Enclosing the natural occupation numbers of CH₂CHCHCHS

C₄H₅S is the planar all-trans zigzag CH₂–CH–CH–CH–S, numbered 1 to 5 in that order. Its chain bonds lie in the yz plane at ±30° to +y, with the even atoms towards +z, and all its angles are 120°. It has C1–C2 = 1.36, C2–C3 = 1.43, C3–C4 = 1.40, C4–S5 = 1.69 and C–H = 1.09 Å. Ĥ is the Coulomb Hamiltonian of 5 π electrons (40 more are frozen) in 5 orbitals: π₁² π₂² π₃¹ of Hartree–Fock (ROHF) in cc-pVDZ, and the 2 virtual π combinations closest to the STO-3G space. Its rounded integrals define a finite-basis problem, not the continuum one. Energies are in mEh, with totals counted from E(ROHF) = −551.860 Eh. The spin-averaged Fock levels are π₁ −471 (31% on C3), π₂ −368 (33% on C1), π₃ −161 (75% on S5), π₄ 193 (33% on C1) and π₅ 357 (35% on C2). Percentages are uncertified weights of orbitals on atoms and, below, of vectors in excitations i → a of the ROHF determinant (only the largest are listed).

ψ is the lowest of 75 ²A″ states (in Cs), and n₁ ≥ … ≥ n₅ are the eigenvalues of its spin-summed one-electron density matrix. Given sharp floors L under its energy and β under the next level, bound them from the energies E and occupations of trial states φ: Ritz vectors in the Hartree–Fock determinant's Krylov spaces. Bounds are rounded outwards. Widths are taken from the printed bounds; other table entries, intermediate steps and diagnostics use unrounded values.

As an exception, sums of occupations come from their rounded bounds. The margin (±) from Weyl's inequality is rounded up.

The second ²A″ level (45% π₂ → π₃), rounded down, is β = 57. A verified Cholesky factorization of Ĥ − β plus a rank-one term proves that only ψ lies below it (this step needs the whole matrix, and is not timed below). A converged Temple bound gives L ≈ −55.297. By Eckart, the angle between φ and ψ has sin²θ ≤ (E − L)/(β − L). Half of any orbital's occupation is a probability, sin²α, and no measurement separates two states by more than their angle, so α moves by at most θ. By min–max this holds for each n_k.

Krylov 4 lies 1.2339 above L, so θ ≤ arcsin √(1.2339/112.297) ≈ 0.1051. Its n₄ = 0.1011 has α = 0.2267, so ψ's lies between 2 sin²(0.2267 − θ) and 2 sin²(0.2267 + θ), in [0.029, 0.213]. Its n₂ = 1.9092 has α = 1.3561, so ψ's lies between 2 sin²(1.3561 − θ) and 2 sin²(1.3561 + θ), in [1.802, 1.977]. Weyl's inequality with the trace distance gives only n₄ = 0.1011 ± 0.210, which does not even prove it positive. The last column divides by the uncertified true n₄ = 0.102.
φ | dimension | ms to find φ | E − L | θ ≤ | true θ (uncertified) | n₂ of φ | of ψ | n₄ of φ | of ψ | width/n₄
ROHF | 1 | <0.1 | 55.3 | 0.778 | 0.33 | 2 | [1.015, 2] | 0 | [0, 0.985] | 9.7
Krylov 2 | 2 | 0.2 | 8.40 | 0.278 | 0.17 | 1.9392 | [1.617, 2] | 0.0632 | [0, 0.388] | 3.8
Krylov 4 | 4 | 0.2 | 1.23 | 0.106 | 0.085 | 1.9092 | [1.802, 1.977] | 0.1011 | [0.029, 0.213] | 1.8
Krylov 6 | 6 | 0.3 | 0.250 | 0.0473 | 0.041 | 1.9051 | [1.861, 1.942] | 0.1012 | [0.063, 0.147] | 0.82
Krylov 8 | 8 | 0.3 | 0.0480 | 0.0207 | 0.015 | 1.9048 | [1.886, 1.922] | 0.1019 | [0.084, 0.121] | 0.36
Krylov 12 | 12 | 0.4 | 0.000221 | 0.00141 | 0.00086 | 1.9051 | [1.9038, 1.9063] | 0.1017 | [0.1004, 0.1030] | 0.025

With Krylov 12's θ ≤ 0.00141:
occupation | φ's natural orbital | in φ | α | in ψ
n₁ | 99% π₁ | 1.9435 | 1.4020 | [1.9426, 1.9445]
n₂ | 99% π₂ | 1.9051 | 1.3512 | [1.9038, 1.9063]
n₃ | 98% π₃ | 0.9987 | 0.7848 | [0.9959, 1.0016]
n₄ | 99% π₄ | 0.1017 | 0.2274 | [0.1004, 0.1030]
n₅ | 100% π₅ | 0.0510 | 0.1604 | [0.0501, 0.0519]

The weak occupations, from n₄ on, add up to [0.1505, 0.1549], while 5 less the others gives [0.147, 0.158]. Between 0.02 and 1.98, a common rule for choosing active orbitals, lie n₁ to n₅, and provably no others. Lowering L by 0.1 would widen n₄ to [0.077, 0.130], by 1 to [0.035, 0.200] and by 10 to [0, 0.490].

Varying C3–C4, with new orbitals, Krylov 12 gives:
C3–C4 | E − L | β − L | θ ≤ | n₂ of φ | of ψ | n₄ of φ | of ψ
1.20 Å | 5.07×10⁻⁵ | 145 | 0.000592 | 1.9217 (π₂) | [1.92121, 1.92214] | 0.0818 (π₄) | [0.08137, 0.08232]
1.40 Å | 0.000221 | 112 | 0.00141 | 1.9051 (π₂) | [1.9038, 1.9063] | 0.1017 (π₄) | [0.1004, 0.1030]
1.50 Å | 0.00178 | 103 | 0.00417 | 1.9016 (π₂) | [1.8979, 1.9052] | 0.1010 (π₄) | [0.0974, 0.1048]
1.70 Å | 0.000616 | 112 | 0.00235 | 1.9060 (π₂) | [1.9040, 1.9081] | 0.0940 (π₄) | [0.0920, 0.0961]